Moment hierarchy for the spin-1/2 Heisenberg model on a six-coordinated trigonal net, J = (1, 1)

Spins 1/2 sit on an infinite six-coordinated trigonal net. Its 3D cell has three sites (A1 to A3), and A3(0,0,1) is A3 shifted by (0,0,1) cells. Each cell's nine bonds form two symmetry classes:
class 1, J₁ = 1: A1–A2, A1–A3(0,0,1), A2–A3 (making chains)
class 2, J₂ = 1: A1–A2(0,−1,1), A1–A2(−1,−1,1), A1–A3(−1,0,0), A1–A3(−1,−1,0), A2–A3(−1,0,1), A2–A3(0,1,1) (making separate nets)
H = Σ J Sᵢ·Sⱼ counts each bond once, with ħ = 1. Bound the ground-state energy per site, e.

Bounds and proved ranges are rounded outwards (lower ends down, upper ends up), and a tiny safety margin can shift even round values. Gaps and percentages come from the printed numbers.

Let c₁, c₂ be the means of ⟨S·S⟩ over each class. Then e = c₁ + 2c₂. Squares give a first bound. Their four-spin terms cancel by S×S = iS, and an unbonded pair is given its extreme S·S.
Let S be A1's spin, and L₁ the sum over A2, A3(0,0,1) and L₂ the sum over A2(0,−1,1), A2(−1,−1,1), A3(−1,0,0), A3(−1,−1,0). For U = −4S − 0.5 L₁ − 0.5 L₂ + iS×(L₁ + L₂) and V = 2 + S·(L₁ + L₂),
  0 ≤ U†·U + V² = 16 + 14S·L₁ + 14S·L₂ + L₁² + 2L₁·L₂ + L₂².
On average S·L₁ = 2c₁, S·L₂ = 4c₂, L₁² ≤ 2, L₁·L₂ ≤ 2 and L₂² ≤ 6, so 28c₁ + 56c₂ ≥ −28.
Multiplying by 1/28 gives e ≥ −1.0000.

Any state bounds e from above. These repeat a unit along the given cell vectors, perhaps with commuting or disjoint gates on top, so that interval arithmetic can evaluate them on the infinite lattice.
optimized unit | repeated by | e ≤
21 unentangled spins | (2,1,−2) (1,2,0) (1,0,1) | −0.4731
21 spins with 63 commuting gates exp(−iθSᶻSᶻ), one a bond, in local axes | (2,1,−2) (1,2,0) (1,0,1) | −0.6182
one 15-site and one 6-site cluster | (2,1,−2) (1,2,0) (1,0,1) | −0.5602
one 15-site and one 6-site cluster joined by three 4-site and three 3-site gates | (2,1,−2) (1,2,0) (1,0,1) | −0.5903

The matrix ⟨P†Q⟩ over any list of operators is positive semidefinite in every state. A ground state averaged over symmetries keeps its energy, so entries can be equated under translations and 6 point operations, and many vanish or coincide by spin symmetries and time reversal. Optimizing over the remaining entries, or moments, is a semidefinite program, whose dual certificate is verified in interval arithmetic. The list is centred on A1, with 1 included, and reach is the sum of an operator's sites' distances from the centre, in bonds. For example, with A1, A2, A3(−1,0,0) as sites 0 to 2, the matrix's real part, summed over components, includes
P \ Q | S₀ | S₁ | S₂ | iS₀×S₁ | iS₀×S₂
S₀ | 3/4 | c₁ | c₂ | −c₁ | −c₂
S₁ | c₁ | 3/4 | ⟨S₁·S₂⟩ | c₁ | 0
S₂ | c₂ | ⟨S₁·S₂⟩ | 3/4 | 0 | c₂
iS₀×S₁ | −c₁ | c₁ | 0 | 3/8 − (1/2)c₁ | (1/2)⟨S₁·S₂⟩
iS₀×S₂ | −c₂ | 0 | c₂ | (1/2)⟨S₁·S₂⟩ | 3/8 − (1/2)c₂

rung | operators added (how many) | moments | e ≥ | relative gap to −0.6182 | uncertified c₁, c₂ | seconds
1 | Sᵢ to reach 1 (7) | 11 | −2.2501 | 264% | −0.750, −0.750 | <0.1
2 | Sᵢ to reach 2 (37) | 78 | −1.5469 | 150% | −0.094, −0.727 | <0.1
3 | Sᵢ·Sⱼ on bonds to reach 3 (36) | 261 | −1.0710 | 73% | −0.311, −0.380 | <0.1
4 | Sᵢ×Sⱼ on bonds to reach 1 (6) | 261 | −0.8260 | 34% | −0.242, −0.292 | <0.1
5 | rank-2 SᵢSⱼ on bonds to reach 1 (6) | 261 | −0.8260 | 34% | −0.242, −0.292 | <0.1
6 | products of spins two steps apart to reach 2 (135) | 1273 | −0.8061 | 30% | −0.232, −0.287 | 1
7 | three-spin products to reach 2 (60) | 1273 | −0.8060 | 30% | −0.232, −0.287 | 2
8 | Sᵢ·Sⱼ on bonds to reach 4 (56); Sᵢ×Sⱼ on bonds to reach 4 (56); rank-2 SᵢSⱼ on bonds to reach 4 (56); three-spin products to reach 3 (180) | 3406 | −0.7739 | 25% | −0.220, −0.277 | 16
Rank 2 is the symmetric traceless part of the tensor product, and pairs two steps apart get all three products. Three-spin products live on connected triples, as Sᵢ(Sⱼ·Sₖ) and Sᵢ·(Sⱼ×Sₖ). The levels of a four-arm star require 4c₂ ≥ −1.5, but rungs 1, 2 and 3 have −3.000, −2.908 and −1.520. Rung 4 has −1.168.

Starting from rung 7's −0.8060, each group of operators is either dropped or extended by one shell, and the extensions' gains were used to choose rung 8:
operators | e ≥ if dropped | next reach (how many) | moments | e ≥ if extended
Sᵢ | −0.8062 | 3 (125) | 3137 | −0.7768
Sᵢ·Sⱼ on bonds | −0.8061 | 4 (56) | 1619 | −0.8060
Sᵢ×Sⱼ on bonds | −0.8060 | 3 (36) | 2368 | −0.7836
rank-2 SᵢSⱼ on bonds | −0.8060 | 3 (36) | 2368 | −0.8060
products of spins two steps apart | −0.8213 | not run | – | –
three-spin products | −0.8061 | 3 (180) | 2368 | −0.7841
Dropping products of spins two steps apart costs most, 0.0153 or 8.1% of that rung's gap. Of the extensions that were run, that of Sᵢ gains most, 0.0292 or 16% of that rung's gap. Adding Sᵢ·Sⱼ on bonds gained 0.4759 at first, but only 0.0001 of that is lost by dropping them now.

Rung 8 raises the −1.0000 worked out above to −0.7739, with a separate certificate that isn't printed. So −0.7739 ≤ e ≤ −0.6182, which is 0.1451 to 0.3008 below the unentangled state's −0.4731. Diagonalizing 12 sites with periods (2,0,0) (1,2,0) (0,0,1) gives an uncertified −0.6049, which the upper bound rules out for the infinite lattice. Minimizing and maximizing a mean under rung 7 and e ≤ −0.6182 bounds it too.
symmetry-averaged mean | rung 8, uncertified | best trial state | proved range
c₁ | −0.220 | −0.316 | −0.473 to 0.075
c₂ | −0.277 | −0.151 | −0.358 to −0.073
S·S on A1–A2(0,−1,0) (2 steps) | 0.043 | not run | −0.175 to 0.161
S·S on A1–A3 (2 steps) | −0.002 | not run | ≥ −0.389
S·S on A1–A1(0,0,1) (3 steps) | −0.058 | not run | ≥ −0.573
S·S on A1–A1(1,1,0) (3 steps) | 0.067 | not run | ≥ −0.645

At other values of the spin S, rung 7 and a state with commuting gates, its repeating unit and angles chosen afresh for each row, give these bounds, beside the rung's uncertified means, all divided by S²:
S | e/S² ≥ | e/S² ≤ | relative gap | c₁ | c₂ | S·S on A1–A2(0,−1,0)
1 | −2.6386 | −2.1760 | 21% | −0.66 | −0.99 | 0.12
3/2 | −2.4381 | −2.0800 | 17% | −0.54 | −0.95 | 0.08
2 | −2.3385 | −2.0325 | 15% | −0.45 | −0.94 | 0.05
5/2 | −2.2795 | −2.0042 | 14% | −0.39 | −0.94 | 0.02
3 | −2.2407 | −1.9854 | 13% | −0.35 | −0.95 | −0.005